Exactly solvable pieces for the spin-3/2 Heisenberg model on a modulated checkerboard lattice, J = (1/4, 3/4, 1)

Spins 3/2 sit on an infinite checkerboard lattice with a periodic pattern of couplings. Its 2D cell has four sites (A1 to A4), and A4(−1,1) is A4 shifted by (−1,1) cells. Each cell's twelve bonds form three symmetry classes:
class 1, J₁ = 1/4: A1–A3, A2–A4(−1,1) (making dimers)
class 2, J₂ = 3/4: A1–A2, A1–A2(0,−1), A1–A4, A1–A4(−1,0), A2–A3, A2–A3(−1,0), A3–A4, A3–A4(0,1) (making a connected net)
class 3, J₃ = 1: A1–A3(−1,−1), A2–A4 (making dimers)
H = Σ J Sᵢ·Sⱼ counts each bond once, with ħ = 1. Bound the ground-state energy per site, e.

Decimal bounds are rounded outwards (lower ones down, upper ones up). Gaps and percentages come from the printed numbers.

Let cₖ be the mean of ⟨S·S⟩ over class k. The classes have 1/2, 2 and 1/2 bonds per site, so e = (1/8)c₁ + (3/2)c₂ + (1/2)c₃. An operator inequality on a small piece, averaged over its symmetry copies, constrains c₁, c₂ and c₃ in any state. Minimizing e under such constraints gives a lower bound. A piece's sites are numbered as listed, and a sum of spins shares its letter with its quantum number.

Single bonds allow −15/4 ≤ c₁, c₂, c₃ ≤ 9/4, so e ≥ −255/32, with the optimum c = (−15/4, −15/4, −15/4).

Stars.
(a) On the four-arm star {A1, A2, A3, A4, A3(−1,−1)}, K = S₂+S₃+S₄+S₅ and T = S₁+K give S₁·K = (1/2)T(T+1) − (1/2)K(K+1) − 15/8, with minimum −21/2 at (K, T) = (6, 9/2) (next −9 at (5, 7/2), then −15/2 at (4, 5/2)). Its bonds 1–3 (class 1), 1–2, 1–4 (class 2) and 1–5 (class 3) give c₁ + 2c₂ + c₃ ≥ −21/2, which the last optimum's −15 violates.
(b) The four-arm star {A1, A2, A4, A2(0,−1), A3(−1,−1)} has the levels of (a). Its bonds 1–2, 1–3, 1–4 (class 2) and 1–5 (class 3) give 3c₂ + c₃ ≥ −21/2, which the last optimum's −15 violates.
(c) On the five-arm star {A1, A2, A4, A2(0,−1), A4(−1,0), A3(−1,−1)}, K = S₂+…+S₆ and T = S₁+K give S₁·K = (1/2)T(T+1) − (1/2)K(K+1) − 15/8, with minimum −51/4 at (K, T) = (15/2, 6) (next −45/4 at (13/2, 5), then −39/4 at (11/2, 4)). Its bonds 1–2, 1–3, 1–4, 1–5 (class 2) and 1–6 (class 3) give 4c₂ + c₃ ≥ −51/4, which the last optimum's −75/4 violates.
By (a), (b) and (c), e = (1/8)(c₁ + 2c₂ + c₃) + (1/4)(3c₂ + c₃) + (1/8)(4c₂ + c₃) ≥ −21/16 − 21/8 − 51/32 = −177/32, now at c = (−9/4, −9/4, −15/4).

Simplices.
(d) On the triangle {A1, A2, A4}, T = S₁+S₂+S₃ gives S₁·S₂ + S₁·S₃ + S₂·S₃ = (1/2)T(T+1) − 45/8, with minimum −21/4 at T = 1/2 (next −15/4 at 3/2, then −5/4 at 5/2). Its bonds 1–2, 1–3 (class 2) and 2–3 (class 3) give 2c₂ + c₃ ≥ −21/4, which the last optimum's −33/4 violates.
(e) On the tetrahedron {A1, A2, A3, A4}, T = S₁+S₂+S₃+S₄ gives S₁·S₂ + S₁·S₃ + S₁·S₄ + S₂·S₃ + S₂·S₄ + S₃·S₄ = (1/2)T(T+1) − 15/2, with minimum −15/2 at T = 0 (next −13/2 at 1, then −9/2 at 2). Its bonds 1–3 (class 1), 1–2, 1–4, 2–3, 3–4 (class 2) and 2–4 (class 3) give c₁ + 4c₂ + c₃ ≥ −15/2, which the last optimum's −15 violates.
By c₁ ≤ 9/4, (d) and (e), e = (1/8)(−c₁) + (1/4)(2c₂ + c₃) + (1/4)(c₁ + 4c₂ + c₃) ≥ −9/32 − 21/16 − 15/8 = −111/32, now at c = (9/4, −9/4, −3/4).

Complete multipartite pieces gain nothing, as c = (9/4, −9/4, −3/4) still satisfies both inequalities kept for these pieces: c₁ + 2c₂ + c₃ ≥ −12, from equal weights on the square {A1, A2, A3, A4} (opposite corners first); and 4c₂ ≥ −12, from equal weights on the square {A1, A3, A2, A4} (opposite corners first).

Pieces with weighted inner bonds.
(f) On the tetrahedron {A1, A3, A2, A4}, K = S₁+S₂, L = S₃+S₄ and T = K+L give 3K·L + 6S₃·S₄ + S₁·S₂ = (3/2)T(T+1) + (3/2)L(L+1) − K(K+1) − 105/4, with minimum −105/4 at (K, L, T) = (0, 0, 0), (2, 1, 1), (3, 1, 2) and (3, 2, 1) (next −101/4 at (1, 0, 1) and (1, 1, 0)). Its bonds 1–2 (class 1), 1–3, 1–4, 2–3, 2–4 (class 2) and 3–4 (class 3), counted with their weights, give c₁ + 12c₂ + 6c₃ ≥ −105/4, which the last optimum's −117/4 violates.
(g) On the bow tie {A1, A2, A4, A2(0,−1), A3(−1,−1)}, K = S₂+S₃, L = S₄+S₅, M = K+L and T = S₁+M give 4S₁·M + 3S₄·S₅ + 3S₂·S₃ = 2T(T+1) − 2M(M+1) + (3/2)L(L+1) + (3/2)K(K+1) − 30, with minimum −69/2 at (K, L, M, T) = (1, 1, 2, 1/2), (1, 2, 3, 3/2) and (2, 2, 4, 5/2) (next −63/2), up to swapping like groups of sites. Its bonds 1–2, 1–3, 1–4, 4–5 (class 2) and 1–5, 2–3 (class 3), counted with their weights, give 15c₂ + 7c₃ ≥ −69/2, which the last optimum's −39 violates.
(h) On the 6-site piece {A1, A2, A4, A2(0,−1), A4(−1,0), A3(−1,−1)}, K = S₂+S₃, L = S₄+S₅+S₆, M = K+L and T = S₁+M give 14S₁·M + 6(S₄·S₅ + S₄·S₆ + S₅·S₆) + 7S₂·S₃ = 7T(T+1) − 7M(M+1) + 3L(L+1) + (7/2)K(K+1) − 345/4, with minimum −513/4 at (K, L, M, T) = (2, 5/2, 9/2, 3), (2, 7/2, 11/2, 4), (3, 5/2, 11/2, 4) and (3, 7/2, 13/2, 5) (next −489/4). Its bonds 4–5 (class 1), 1–2, 1–3, 1–4, 1–5, 4–6, 5–6 (class 2) and 1–6, 2–3 (class 3), counted with their weights, give 6c₁ + 68c₂ + 21c₃ ≥ −513/4, which the last optimum's −621/4 violates.
By (f), (g) and (h), e = (17/1576)(c₁ + 12c₂ + 6c₃) + (1/197)(15c₂ + 7c₃) + (15/788)(6c₁ + 68c₂ + 21c₃) ≥ −1785/6304 − 69/394 − 7695/3152 = −18279/6304, now at c = (1545/788, −1251/788, −1203/788).

Trial states give upper bounds.
Point the spins in a plane, with A1 at 0°, A2 at 135°, A3 at 0°, A4 at 225°, and turn them by 0° and 270° per cell along the two axes. Then c₁ = (9/4)cos 0°, c₂ = (9/4)cos 135° and c₃ = (9/4)cos 90°, so e ≤ −2.1052.
Put A2 and A4 down and A1 and A3 up in every cell. Then 0 of 2, 8 of 8 and 0 of 2 bonds are antiparallel, so c = (9/4, −9/4, 9/4) and e ≤ −63/32 = −1.96875.
On each antiparallel bond, with i up and j down, now apply exp(−2iθ SˣᵢSʸⱼ), and write s = sin θ, u = cos θ. These gates commute, and a partner of spin S shortens a site's mean spin by u^(2S). Summing 2S over a site's partners gives m = 12. With g = uᵐ⁻¹, a gated bond's ⟨S·S⟩ is multiplied by gᵢgⱼ + s(gᵢ + gⱼ), and any other's by u^(2S) for each partner that its ends don't share:
  c₁ = (9/4)u¹²
  c₂ = −(9/4)u²² − (9/2)su¹¹
  c₃ = (9/4)u¹²
At s = 0.11, c ≈ (2.09151, −2.43094, 2.09151) and e ≤ −2.3392.
Or isolate the bonds {A1, A3(−1,−1)} and {A2, A4}, repeated in every cell. Rotation-averaged ground states make all other bonds vanish. So e ≤ (−2 × 15/4)/4 = −15/8 = −1.875.

Each row keeps the pieces above it, except in the last column. Gaps run from the exact fractions above to the −2.3392 of the gated state, relative to its magnitude.
pieces added | inequalities kept for these pieces (the strongest for each left side) | e ≥ | gap | e ≥ from these and single bonds
single bonds | 6 | −7.9688 | 241% | −7.9688
stars | 13 | −5.5313 | 136% | −5.5313
simplices | 3 | −3.4688 | 48% | −3.4688
complete multipartite pieces | 2 | −3.4688 | 48% | −6.6563
pieces with weighted inner bonds | 372 | −2.8996 | 24% | −2.8996
The last column also rests on:
  for complete multipartite pieces, e = (3/8)c₃ + (1/8)(c₁ + 2c₂ + c₃) + (5/16)(4c₂) ≥ −45/32 − 3/2 − 15/4 = −213/32
Of the inequalities kept in all rows together, 380 aren't printed above, as no bound in the table needs them.

So −2.8996 ≤ e ≤ −2.3392. The gated state leaves slack 11.7193 in (f), 12.6765 in (g) and 19.4169 in (h). Multiplied by 17/1576, 1/197 and 15/788, that is 23%, 11% and 66% of the gap of 0.5604. With e ≤ −2.3392, single bonds and the lettered inequalities force −2.780 ≤ c₂ ≤ 0.004.